Heat-bath dynamics of an Ising chain with a three-spin coupling

Each site of an infinite chain has a spin + or −. A configuration's weight has a factor 3/2 for each triple of consecutive spins whose product is +, 2 for each pair of equal neighbours and 2 for each + spin. At rate 1 each site is redrawn given all the others. Bound the generator's gap Δ in equilibrium.

All bounds are rounded outwards (lower ones down, upper ones up), and net rates are rounded down. The percentage width comes from the printed bounds, as does the percentage after “at least”, which is rounded down.

Minus the generator is H = Σhᵢ, with projectors hᵢ = 1 − (conditional average over site i). In each context, with a dot for that site, the odds of +:− are
27:1 in ++·++
12:1 in ++·+− −+·++
4:3 in ++·−+ +−·++ −+·−− −−·+−
3:1 in ++·−− −−·++
16:27 in +−·+− −+·−+
1:3 in +−·−+
3:4 in +−·−− −−·−+
16:3 in −+·+−
27:16 in −−·−−

Path coupling gives Δ ≥ κ if a one-site difference between two copies always heals faster, by κ, than it spreads. It spreads to a neighbour at the difference of that neighbour's two flip rates. The worst contexts, one for each net rate:
context | healing rate | spreading rates at offsets −2,−1,1,2 | net
+−++·+−−− | 1 | 60/301, 308/559, 9/28, 5/28 | −0.251
+−++·+−−+ | 1 | 60/301, 308/559, 9/28, 60/301 | −0.272
−−++·++−− | 1 | 5/28, 308/559, 308/559, 5/28 | −0.460
+−++·++−− | 1 | 60/301, 308/559, 308/559, 5/28 | −0.480
+−++·++−+ | 1 | 60/301, 308/559, 308/559, 60/301 | −0.501
So it fails.

H² is H plus anticommutators, and only nearby ones can be negative. They obey {hᵢ,hⱼ} ≥ −c(hᵢ + hⱼ), with c the largest canonical correlation below 1 between the two sites, given the rest. The leading cases at each distance, one for each nonzero value:
context | joint weights | c²
++··++ | [[108,4], [4,3]] | 308²/(112·7·112·7) = 121/784
++··+− | [[432,36], [16,27]] | 11088²/(468·43·448·63) = 121/559
++··−+ | [[12,9], [1,3]] | 27²/(21·4·13·12) = 81/1456
+−··+− | [[16,3], [12,9]] | 108²/(19·21·28·12) = 81/931
+−··−+ | [[16,27], [27,36]] | 153²/(43·63·43·63) = 289/90601
−+··+− | [[192,16], [16,27]] | 4928²/(208·43·208·43) = 94864/312481
++·+·−+ | [[432,324], [16,27]] | 6480²/(756·43·448·351) = 225/27391
++·+·−− | [[108,36], [4,3]] | 180²/(144·7·112·39) = 75/10192
++·−·++ | [[4,3], [3,1]] | 5²/(7·4·7·4) = 25/784
++·−·+− | [[16,27], [12,9]] | 180²/(43·21·28·36) = 75/2107
+−·+·+− | [[192,16], [144,27]] | 2880²/(208·171·336·43) = 1200/74347
+−·+·−+ | [[64,48], [48,81]] | 2880²/(112·129·112·129) = 3600/90601
−+·+·−− | [[48,16], [4,3]] | 80²/(64·7·52·19) = 25/1729
So c ≤ 308/559 and 60/301 at distances 1 and 2: H² ≥ (1 − 2Σc)H has coefficient −0.501 and fails.

The transfer matrix on ++, +−, −+, −− is [[12,2,0,0], [0,0,4,6], [8,3,0,0], [0,0,6,4]]/2. From 2x⁴ − 16x³ + 18x² + 5x + 50 = 0 its top eigenvalue is 6.452, with left vector (1, 0.1813, 0.1130, 0.1221) and right (1, 0.4519, 0.7250, 0.4886). Unrounded, these give P(+++) = 0.7601, P(++−) = 0.0572, P(+−+) = 0.0333, P(+−−) = 0.0337, P(−++) = 0.0572, P(−+−) = 0.0097, P(−−+) = 0.0337, P(−−−) = 0.0151.

Upper bounds. A test function Σₓe^(ikx)uₓ gives Δ ≤ f/S, its Dirichlet form over its variance, per site. Below, [w] is 1 where the string w occurs and 0 elsewhere. For u = spin at k = 0, f sums probability × rate × |change|² over one direction of each move that contributes: ++(−→+)++ 0.0243 × 27/28 × 4; ++(−→+)+− 0.00413 × 12/13 × 4; ++(−→+)−+ 0.0199 × 4/7 × 4; ++(−→+)−− 0.00892 × 3/4 × 4; −+(−→+)++ 0.00413 × 12/13 × 4; −+(−→+)+− 0.000699 × 16/19 × 4; −+(−→+)−+ 0.00337 × 16/43 × 4; −+(−→+)−− 0.00151 × 4/7 × 4; +−(−→+)++ 0.0199 × 4/7 × 4; +−(−→+)+− 0.00337 × 16/43 × 4; +−(−→+)−+ 0.00720 × 1/4 × 4; +−(−→+)−− 0.00323 × 3/7 × 4; −−(−→+)++ 0.00892 × 3/4 × 4; −−(−→+)+− 0.00151 × 4/7 × 4; −−(−→+)−+ 0.00323 × 3/7 × 4; −−(−→+)−− 0.00145 × 27/43 × 4. S is the Fourier sum of the covariances at all distances, and both come from unrounded values. The best few distinct bounds from each length of string, with k the best multiple of π/2 or π/3 for each u:
u | mean | covariance at distance 0, 1, … | k | S | f | Δ ≤
spin | 0.769 | 0.409, 0.142, 0.0457 | 0 | 0.850 | 0.310 | 0.365
[++] | 0.817 | 0.149, 0.0921, 0.0388 | 0 | 0.457 | 0.167 | 0.366
[+−] | 0.0670 | 0.0625, −0.00448, 0.000343 | 0 | 0.0565 | 0.0372 | 0.659
[+++] | 0.760 | 0.182, 0.129, 0.0796 | 0 | 0.7064 | 0.2784 | 0.395
[++−] | 0.0572 | 0.0540, −0.00328, −0.00328 | 0 | 0.03603 | 0.02830 | 0.786
[++++] | 0.707 | 0.207, 0.158, 0.112, 0.0689 | 0 | 0.976 | 0.415 | 0.426
Optimizing u on 3, 4, 5, 7, 9 sites (4, 8, 16, 64, 256 parameters, 0.7 s) gives Δ ≤ 0.3497, 0.3495, 0.3495, 0.3494, 0.3494 at k = 0.

Lower bounds. Let εₘ be the least nonzero level of m consecutive terms with the worst fixed boundary. Terms more than 2 apart commute, so their products are ≥ 0, and ‖h‖ ≤ 1. Squaring the block and adding its translates, as Knabe did, then gives Δ ≥ (mεₘ − 2²)/(m − 2), which no length below makes positive. A semidefinite program also finds a γ for which H² − γH splits into positive m-term pieces and positive distant products, so Δ ≥ γ.
m | largest matrix | εₘ ≥ | that boundary | unknowns in the program | γ | seconds
3 | 8 | 0.4221 | −+…+− | 96 | 0.3401 | 0.1
4 | 16 | 0.4033 | −+…+− | 448 | 0.3457 | 0.2
5 | 32 | 0.3890 | −+…+− | 1920 | 0.3480 | 2
6 | 64 | 0.3809 | −+…+− | – | not run | 0.05
7 | 128 | 0.3751 | −+…+− | – | not run | 0.2
8 | 256 | 0.3708 | −+…+− | – | not run | 0.9

So 0.3480 ≤ Δ ≤ 0.3494, a width of 0.40% of the upper bound. The level ε₈ exceeds Δ by at least 6.1%.